Cluster expansion of a lattice gas on the close-packed bilayer: how to share the energy among clusters

The infinite close-packed bilayer consists of the integer points (x, y, z) with z = 0 or 1 and x − y ≡ z mod 3, with metric R² = x² + xy + y² + 2z². Each site has an occupation n = 0 or 1, and H = Σ V nᵢnⱼ + Σ W nᵢnⱼnₖ − Σ μ nᵢ, counting each pair once, with couplings labelled by symmetry class. W acts on every image of the equilateral triangle (0,0,0), (1,1,0), (−1,2,0) (1 per site).

class | R² | example | pairs per site
1 | 3 | (0,0,0) to (1,1,0), Δz = 0 | 3
1′ | 3 | (0,0,0) to (1,0,1), Δz = ±1 | 3/2
3 | 9 | (0,0,0) to (3,0,0), Δz = 0 | 3

Bound the ground-state energy per site, E₀, for (V₁, V₁′, V₃, W, μ) = (4, 4, 1, −2, 14), (12, −2, 8, 6, 63) and (20, −16, 4, −9, 14).

With spatial averages θ = ⟨n⟩, P = ⟨nᵢnⱼ⟩ and T = ⟨nᵢnⱼnₖ⟩, the energy per site is E = 3V₁P₁ + (3/2)V₁′P₁′ + 3V₃P₃ + WT − μθ. If a cluster's energy ε averages to E over its symmetry images, then E₀ ≥ min ε. Equal shares divide each coefficient by the number of such terms in the cluster. Optimized shares, from a linear program, move weight between terms that are congruent under the lattice's symmetries. Consistent marginals also allow differences of congruent products that are not in H, which average to zero too. Every bound is checked exactly on all states. The clusters need not be nested, and a site's letter also stands for its value.

sites | cluster | terms in θ, P₁, P₁′, P₃, T | states up to symmetry
7 | a (1,−2,0), b (2,−1,0), c (0,0,0), d (3,0,0), e (1,1,0), f (−1,2,0), g (1,0,1) | 7, 9, 3, 3, 3 | 40
8 | a (2,−1,0), b (0,0,0), c (3,0,0), d (1,1,0), e (0,−1,1), f (−2,0,1), g (1,0,1), k (−1,1,1) | 8, 10, 5, 2, 2 | 88
10 | a (2,−1,0), b (0,0,0), c (3,0,0), d (1,1,0), e (−1,2,0), f (2,2,0), g (0,3,0), k (1,0,1), l (2,1,1), m (0,2,1) | 10, 15, 9, 6, 3 | 208
12 | a (2,−1,0), b (0,0,0), c (−2,1,0), d (1,1,0), e (−1,2,0), f (0,3,0), g (0,−1,1), k (1,0,1), l (−1,1,1), m (2,1,1), o (0,2,1), p (−2,3,1) | 12, 18, 12, 6, 2 | 430

The 7-site cluster can be checked by hand. The table below lists its states up to symmetry, with their sums of the terms in θ, P₁, P₁′, P₃, T, and their energies.
For (4, 4, 1, −2, 14), equal shares for (θ, P₁, P₁′, P₃, T) are (−2, 4/3, 2, 1, −2/3), which gives ε₁ ≥ −8. Adding −(1/2)g + (37/24)(a + d + f) − (11/8)(b + c + e) − (37/48)(ab + ac + bd + cf + de + ef) + (37/24)(bc + be + ce), which averages to 0, gives ε₁′ ≥ −31/8.
For (12, −2, 8, 6, 63), equal shares are (−9, 4, −1, 8, 2), which gives ε₂ ≥ −36. Adding 10g + (7/6)(a + d + f) − (9/2)(b + c + e) − (7/6)(ab + ac + bd + cf + de + ef) + (7/3)(bc + be + ce), which averages to 0, gives ε₂′ ≥ −47/2.
For (20, −16, 4, −9, 14), equal shares are (−2, 20/3, −8, 4, −3), which gives ε₃ ≥ −46/3. Adding 10g + (1/6)(a + d + f) − (7/2)(b + c + e) − (41/12)(ab + ac + bd + cf + de + ef) + (41/6)(bc + be + ce), which averages to 0, gives ε₃′ ≥ −11/2.

abcdefg | sums of its terms | 3ε₁ | 48ε₁′ | ε₂ | 6ε₂′ | 3ε₃ | 12ε₃′
0000000 | 0, 0, 0, 0, 0 | 0 | 0 | 0 | 0 | 0 | 0
0000001 | 1, 0, 0, 0, 0 | −6 | −120 | −9 | 6 | −6 | 96
0000010 | 1, 0, 0, 0, 0 | −6 | −22 | −9 | −47 | −6 | −22
0000011 | 2, 0, 0, 0, 0 | −12 | −142 | −18 | −41 | −12 | 74
0000100 | 1, 0, 0, 0, 0 | −6 | −162 | −9 | −81 | −6 | −66
0000101 | 2, 0, 1, 0, 0 | −6 | −186 | −19 | −81 | −36 | −66
0000110 | 2, 1, 0, 0, 0 | −8 | −157 | −14 | −111 | 8 | −49
0000111 | 3, 1, 1, 0, 0 | −8 | −181 | −24 | −111 | −22 | −49
0001010 | 2, 0, 0, 0, 0 | −12 | −44 | −18 | −94 | −12 | −44
0001011 | 3, 0, 0, 0, 0 | −18 | −164 | −27 | −88 | −18 | 52
0001110 | 3, 2, 0, 0, 0 | −10 | −152 | −19 | −141 | 22 | −32
0001111 | 4, 2, 1, 0, 0 | −10 | −176 | −29 | −141 | −8 | −32
0010100 | 2, 1, 0, 0, 0 | −8 | −186 | −14 | −124 | 8 | 30
0010101 | 3, 1, 2, 0, 0 | −2 | −114 | −25 | −130 | −46 | −66
0010110 | 3, 3, 0, 0, 1 | −8 | −186 | −13 | −125 | 33 | 50
0010111 | 4, 3, 2, 0, 1 | −2 | −114 | −24 | −131 | −21 | −46
0011000 | 2, 0, 0, 1, 0 | −9 | −136 | −10 | −80 | 0 | −40
0011001 | 3, 0, 1, 1, 0 | −9 | −160 | −20 | −80 | −30 | −40
0011010 | 3, 1, 0, 1, 0 | −11 | −131 | −15 | −110 | 14 | −23
0011011 | 4, 1, 1, 1, 0 | −11 | −155 | −25 | −110 | −16 | −23
0011100 | 3, 2, 0, 1, 0 | −7 | −133 | −11 | −106 | 34 | 95
0011101 | 4, 2, 2, 1, 0 | −1 | −61 | −22 | −112 | −20 | −1
0011110 | 4, 4, 0, 1, 1 | −7 | −133 | −10 | −107 | 59 | 115
0011111 | 5, 4, 2, 1, 1 | −1 | −61 | −21 | −113 | 5 | 19
0110100 | 3, 3, 0, 0, 0 | −6 | −72 | −15 | −129 | 42 | 288
0110101 | 4, 3, 3, 0, 0 | 6 | 96 | −27 | −141 | −36 | 96
0110110 | 4, 5, 0, 1, 1 | −3 | −24 | −6 | −82 | 79 | 356
0110111 | 5, 5, 3, 1, 1 | 9 | 144 | −18 | −94 | 1 | 164
0111010 | 4, 3, 0, 2, 0 | −6 | −80 | −8 | −88 | 60 | 160
0111011 | 5, 3, 2, 2, 0 | 0 | −8 | −19 | −94 | 6 | 64
0111110 | 5, 7, 0, 2, 2 | 0 | 24 | 3 | −35 | 116 | 424
0111111 | 6, 7, 3, 2, 2 | 12 | 192 | −9 | −47 | 38 | 232
1001010 | 3, 0, 0, 0, 0 | −18 | −66 | −27 | −141 | −18 | −66
1001011 | 4, 0, 0, 0, 0 | −24 | −186 | −36 | −135 | −24 | 30
1001110 | 4, 2, 0, 1, 0 | −13 | −126 | −20 | −140 | 28 | −6
1001111 | 5, 2, 1, 1, 0 | −13 | −150 | −30 | −140 | −2 | −6
1011110 | 5, 5, 0, 2, 1 | −6 | −80 | −7 | −89 | 85 | 180
1011111 | 6, 5, 2, 2, 1 | 0 | −8 | −18 | −95 | 31 | 84
1111110 | 6, 9, 0, 3, 3 | 3 | 72 | 12 | 12 | 153 | 492
1111111 | 7, 9, 3, 3, 3 | 15 | 240 | 0 | 0 | 75 | 300

For (4, 4, 1, −2, 14), take particles only at (0,0,0), (2,2,0), (1,4,0), (4,0,1), (5,1,1), (0,2,1), with periods (3,3,0), (−3,6,0) (18-site cell). Its moments (θ, P₁, P₁′, P₃, T) are (1/3, 1/9, 0, 0, 1/9), so E₀ ≤ −32/9. The table gives a lowest state of each cluster under equal shares, and its lower bounds. Gaps, in brackets, are relative to the ordering energy (a uniformly random configuration’s energy minus this one’s), −2 + 32/9 = 14/9. An entry “same” repeats the bound to its left.

sites | lowest state | equal | optimized | marginals
7 | 1001011 | −8 (286%) | −31/8 (21%) | same
8 | 10111101 | −53/10 (112%) | −31/8 (21%) | −42/11 (17%)
10 | 0010101100 | −43/10 (48%) | −11/3 (7.1%) | −43/12 (1.8%)
12 | 101001100101 | −7 (221%) | −42/11 (17%) | −105/29 (4.2%)

So −43/12 ≤ E₀ ≤ −32/9. On 7 sites equal shares pick 1001011, which, averaged over the cluster's symmetries, gives ⟨b⟩ = 0 but ⟨g⟩ = 1, although these are congruent. On 8 sites optimized shares still allow 00010011 (1/4), 00100011 (1/2), 01000010 (1/16) and 10111101 (3/16), which give ⟨acg⟩ = 0 but ⟨abe⟩ = 1/16.

For (12, −2, 8, 6, 63), take particles only where x + y + z ≡ 0 mod 2 (4-site cell). Its moments are (1/2, 1/6, 1/3, 1/6, 0), so E₀ ≤ −45/2. Gaps, in brackets, are relative to the ordering energy, −33/2 + 45/2 = 6.

sites | lowest state | equal | optimized | marginals
7 | 1001011 | −36 (225%) | −47/2 (17%) | same
8 | 11011011 | −573/20 (103%) | −47/2 (17%) | −93/4 (13%)
10 | 0011100111 | −412/15 (83%) | −45/2 | same
12 | 101001100101 | −63/2 (150%) | −117/5 (15%) | −93/4 (13%)

So E₀ = −45/2.

For (20, −16, 4, −9, 14), take particles only at (0,0,0), (1,3,1), with periods (2,2,0), (−2,4,0) (8-site cell). Its moments are (1/4, 0, 1/12, 0, 0), so E₀ ≤ −11/2. Gaps, in brackets, are relative to the ordering energy, 31/8 + 11/2 = 75/8. Consistent marginals gain nothing over optimized shares on these clusters.

sites | lowest state | equal | optimized
7 | 0010101 | −46/3 (105%) | −11/2
8 | 01010011 | −47/5 (42%) | −11/2
10 | 0010100011 | −104/15 (15%) | −11/2
12 | 010110011010 | −8 (27%) | −11/2

So E₀ = −11/2. On 7 sites equal shares pick 0010101, which gives ⟨bc⟩ = 1/3 but ⟨ab⟩ = 0.

The linear programs for the two largest clusters took 0.08 s on 10 sites and 0.1 s on 12 sites.